Sharing the field among bonds: the XYZ model in a field on a graph of six sites and six bonds

Each site has a spin ½ with Pauli matrices X, Y, Z, and a string is a product of these. Enclose the lowest eigenvalue E₀ of
  (a) H = −4X₁X₂ − 4X₂X₃ + 3X₂X₄ + Z₂Z₄ + 3X₂X₅ + Z₂Z₅ − 2X₄X₆ − Y₄Y₆ − Z₄Z₆ − 2X₅X₆ − Y₅Y₆ − Z₅Z₆ − 6Z₁ − 6Z₂ − 6Z₃ − 8Z₄ − 8Z₅ − 2Z₆
  (b) H = −4X₁X₂ − Y₁Y₂ − 4X₂X₃ − Y₂Y₃ + 3X₂X₄ − Y₂Y₄ + 3X₂X₅ − Y₂Y₅ + 3X₄X₆ + 3X₅X₆ − 8Z₁ − 8Z₂ − 8Z₃ − Z₄ − Z₅ − 6Z₆
  (c) H = −5X₁X₂ − Y₁Y₂ + 2Z₁Z₂ − 2X₂X₃ − Y₂Y₃ + 4X₂X₄ − Y₂Y₄ − 2X₂X₅ − Y₂Y₅ − Z₂Z₅ − 2X₄X₆ − Y₄Y₆ − Z₄Z₆ − 2X₅X₆ − Y₅Y₆ + 2Z₅Z₆ − 3Z₁ − 3Z₂ − 6Z₃ − 3Z₄ − 6Z₅ − 4Z₆

Bounds are rounded outwards (lower ones down, upper ones up). Percentages come from the rounded numbers as printed.

(a) Giving each term its own lowest eigenvalue, E₀ ≥ −60. On one bond, ZZ = q = ±1 is conserved, so YY = −qXX and the second Z is q times the first. That leaves two anticommuting strings, so xXX + yYY + zZZ with fields −b and −b′ has the lowest level qz − √((x − qy)² + (b + qb′)²), listed below for q = 1 and then −1. Each site's field may be divided among its bonds so as to raise the total. Split H into the left sides of
  −4X₁X₂ − 6Z₁ − (3/2)Z₂ ≥ min(−√(4² + (15/2)²), −√(4² + (9/2)²)) = −17/2
  −4X₂X₃ − (3/2)Z₂ − 6Z₃ ≥ −17/2
  3X₂X₄ + Z₂Z₄ − (3/2)Z₂ − (13/2)Z₄ ≥ min(1 − √(3² + 8²), −1 − √(3² + 5²)) = 1 − √73
  3X₂X₅ + Z₂Z₅ − (3/2)Z₂ − (13/2)Z₅ ≥ 1 − √73
  −2X₄X₆ − Y₄Y₆ − Z₄Z₆ − (3/2)Z₄ − Z₆ ≥ min(−1 − √(1² + (5/2)²), 1 − √(3² + (1/2)²)) = −1 − √29/2
  −2X₅X₆ − Y₅Y₆ − Z₅Z₆ − (3/2)Z₅ − Z₆ ≥ −1 − √29/2
So E₀ ≥ −17 − √29 − 2√73 ≥ −39.4732.

For an upper bound, take these blocks side by side (unnormalized, with Z = 1 on ↑):
  5|↑↑↑⟩ + |↑↓↓⟩ + |↓↓↑⟩ on sites 1, 2 and 3, with ⟨Z₁⟩ = ⟨Z₃⟩ = 25/27, ⟨X₂⟩ = 0, ⟨Z₂⟩ = 23/27, ⟨X₁X₂⟩ = ⟨X₂X₃⟩ = 10/27
  |↑↑↑⟩ on sites 4, 5 and 6, with ⟨X₄⟩ = ⟨X₅⟩ = ⟨X₄X₆⟩ = ⟨Y₄Y₆⟩ = ⟨X₅X₆⟩ = ⟨Y₅Y₆⟩ = 0, ⟨Z₄⟩ = ⟨Z₅⟩ = ⟨Z₆⟩ = ⟨Z₄Z₆⟩ = ⟨Z₅Z₆⟩ = 1
A term's mean is the product of its parts' means in the blocks. This gives ⟨H⟩ = −4·(10/27) − 4·(10/27) + 23/27 + 23/27 − 1 − 1 − 6·(25/27) − 6·(23/27) − 6·(25/27) − 8 − 8 − 2 = −1012/27 ≤ −37.4814.

Hence −39.4732 ≤ E₀ ≤ −37.4814, a gap of 5.3% of the trial energy's depth below the spectrum's mean (at 0). Numerically (uncertified) E₀ ≈ −38.4618, so the lower bound has 51% of the slack.

(b) Term by term, E₀ ≥ −56. Split H into the left sides of
  −4X₁X₂ − Y₁Y₂ − 8Z₁ − (1/2)Z₂ ≥ min(−√(3² + (17/2)²), −√(5² + (15/2)²)) = −5√13/2
  −4X₂X₃ − Y₂Y₃ − (1/2)Z₂ − 8Z₃ ≥ −5√13/2
  3X₂X₄ − Y₂Y₄ − (7/2)Z₂ − Z₄ ≥ min(−√(4² + (9/2)²), −√(2² + (5/2)²)) = −√145/2
  3X₂X₅ − Y₂Y₅ − (7/2)Z₂ − Z₅ ≥ −√145/2
  3X₄X₆ − 3Z₆ ≥ min(−√(3² + 3²), −√(3² + 3²)) = −3√2
  3X₅X₆ − 3Z₆ ≥ −3√2
So E₀ ≥ −6√2 − 5√13 − √145 ≥ −38.5547.

For an upper bound, take these blocks side by side:
  7|↑↑⟩ + 3|↑↓⟩ + |↓↑⟩ + |↓↓⟩ on sites 1 and 2, with ⟨Z₁⟩ = 14/15, ⟨X₂⟩ = 11/15, ⟨Y₂⟩ = 0, ⟨Z₂⟩ = 2/3, ⟨X₁X₂⟩ = 1/3, ⟨Y₁Y₂⟩ = −2/15
  5|↑⟩ + |↓⟩ on site 3, with ⟨X₃⟩ = 5/13, ⟨Y₃⟩ = 0, ⟨Z₃⟩ = 12/13
  4|↑⟩ − 3|↓⟩ on site 4, with ⟨X₄⟩ = −24/25, ⟨Y₄⟩ = 0, ⟨Z₄⟩ = 7/25
  3|↑↑⟩ + |↑↓⟩ − 2|↓↑⟩ − |↓↓⟩ on sites 5 and 6, with ⟨X₅⟩ = −14/15, ⟨Y₅⟩ = 0, ⟨Z₅⟩ = 1/3, ⟨X₆⟩ = 2/3, ⟨Z₆⟩ = 11/15, ⟨X₅X₆⟩ = −2/3
This gives ⟨H⟩ = −4·(1/3) + 2/15 − 4·(11/15)·(5/13) + 3·(11/15)·(−24/25) + 3·(11/15)·(−14/15) + 3·(−24/25)·(2/3) + 3·(−2/3) − 8·(14/15) − 8·(2/3) − 8·(12/13) − 7/25 − 1/3 − 6·(11/15) ≤ −35.6114.

Hence −38.5547 ≤ E₀ ≤ −35.6114, a gap of 8.3% of the trial energy's depth below the spectrum's mean (at 0). Numerically E₀ ≈ −36.4424, so the lower bound has 72% of the slack.

(c) Term by term, E₀ ≥ −54. Split H into the left sides of
  −5X₁X₂ − Y₁Y₂ + 2Z₁Z₂ − 3Z₁ − 4Z₂ ≥ min(2 − √(4² + 7²), −2 − √(6² + 1²)) = −2 − √37
  −2X₂X₃ − Y₂Y₃ − (1/2)Z₂ − 6Z₃ ≥ min(−√(1² + (13/2)²), −√(3² + (11/2)²)) = −√173/2
  4X₂X₄ − Y₂Y₄ + Z₂ − 3Z₄ ≥ min(−√(5² + 2²), −√(3² + 4²)) = −√29
  −2X₂X₅ − Y₂Y₅ − Z₂Z₅ + (1/2)Z₂ − 2Z₅ ≥ min(−1 − √(1² + (3/2)²), 1 − √(3² + (5/2)²)) = 1 − √61/2
  −2X₄X₆ − Y₄Y₆ − Z₄Z₆ − Z₆ ≥ min(−1 − √(1² + 1²), 1 − √(3² + 1²)) = −1 − √2
  −2X₅X₆ − Y₅Y₆ + 2Z₅Z₆ − 4Z₅ − 3Z₆ ≥ min(2 − √(1² + 7²), −2 − √(3² + 1²)) = −2 − √10
So E₀ ≥ −30.5261.

For an upper bound, take these blocks side by side:
  6|↑↑↑⟩ − 2|↑↑↓⟩ + 6|↑↓↑⟩ − 3|↑↓↓⟩ + 7|↓↑↑⟩ − 2|↓↑↓⟩ + 2|↓↓↑⟩ − 2|↓↓↓⟩ on sites 1, 2 and 4, with ⟨Z₁⟩ = 12/73, ⟨X₂⟩ = 60/73, ⟨Y₂⟩ = ⟨Y₄⟩ = 0, ⟨Z₂⟩ = 20/73, ⟨X₄⟩ = ⟨X₂X₄⟩ = −48/73, ⟨Z₄⟩ = 52/73, ⟨X₁X₂⟩ = 64/73, ⟨Y₁Y₂⟩ = 32/73, ⟨Z₁Z₂⟩ = −25/73, ⟨Y₂Y₄⟩ = 16/73
  6|↑⟩ + |↓⟩ on site 3, with ⟨X₃⟩ = 12/37, ⟨Y₃⟩ = 0, ⟨Z₃⟩ = 35/37
  6|↑↑⟩ − |↑↓⟩ + |↓↑⟩ on sites 5 and 6, with ⟨X₅⟩ = 6/19, ⟨Y₅⟩ = ⟨Y₆⟩ = 0, ⟨Z₅⟩ = ⟨Z₆⟩ = 18/19, ⟨X₆⟩ = −6/19, ⟨X₅X₆⟩ = ⟨Y₅Y₆⟩ = −1/19, ⟨Z₅Z₆⟩ = 17/19
This gives ⟨H⟩ = −5·(64/73) − 32/73 + 2·(−25/73) − 2·(60/73)·(12/37) + 4·(−48/73) − 16/73 − 2·(60/73)·(6/19) − (20/73)·(18/19) − 2·(−48/73)·(−6/19) − (52/73)·(18/19) − 2·(−1/19) + 1/19 + 2·(17/19) − 3·(12/73) − 3·(20/73) − 6·(35/37) − 3·(52/73) − 6·(18/19) − 4·(18/19) ≤ −27.4121.

Hence −30.5261 ≤ E₀ ≤ −27.4121, a gap of 11% of the trial energy's depth below the spectrum's mean (at 0). Numerically E₀ ≈ −28.0093, so the lower bound has 81% of the slack.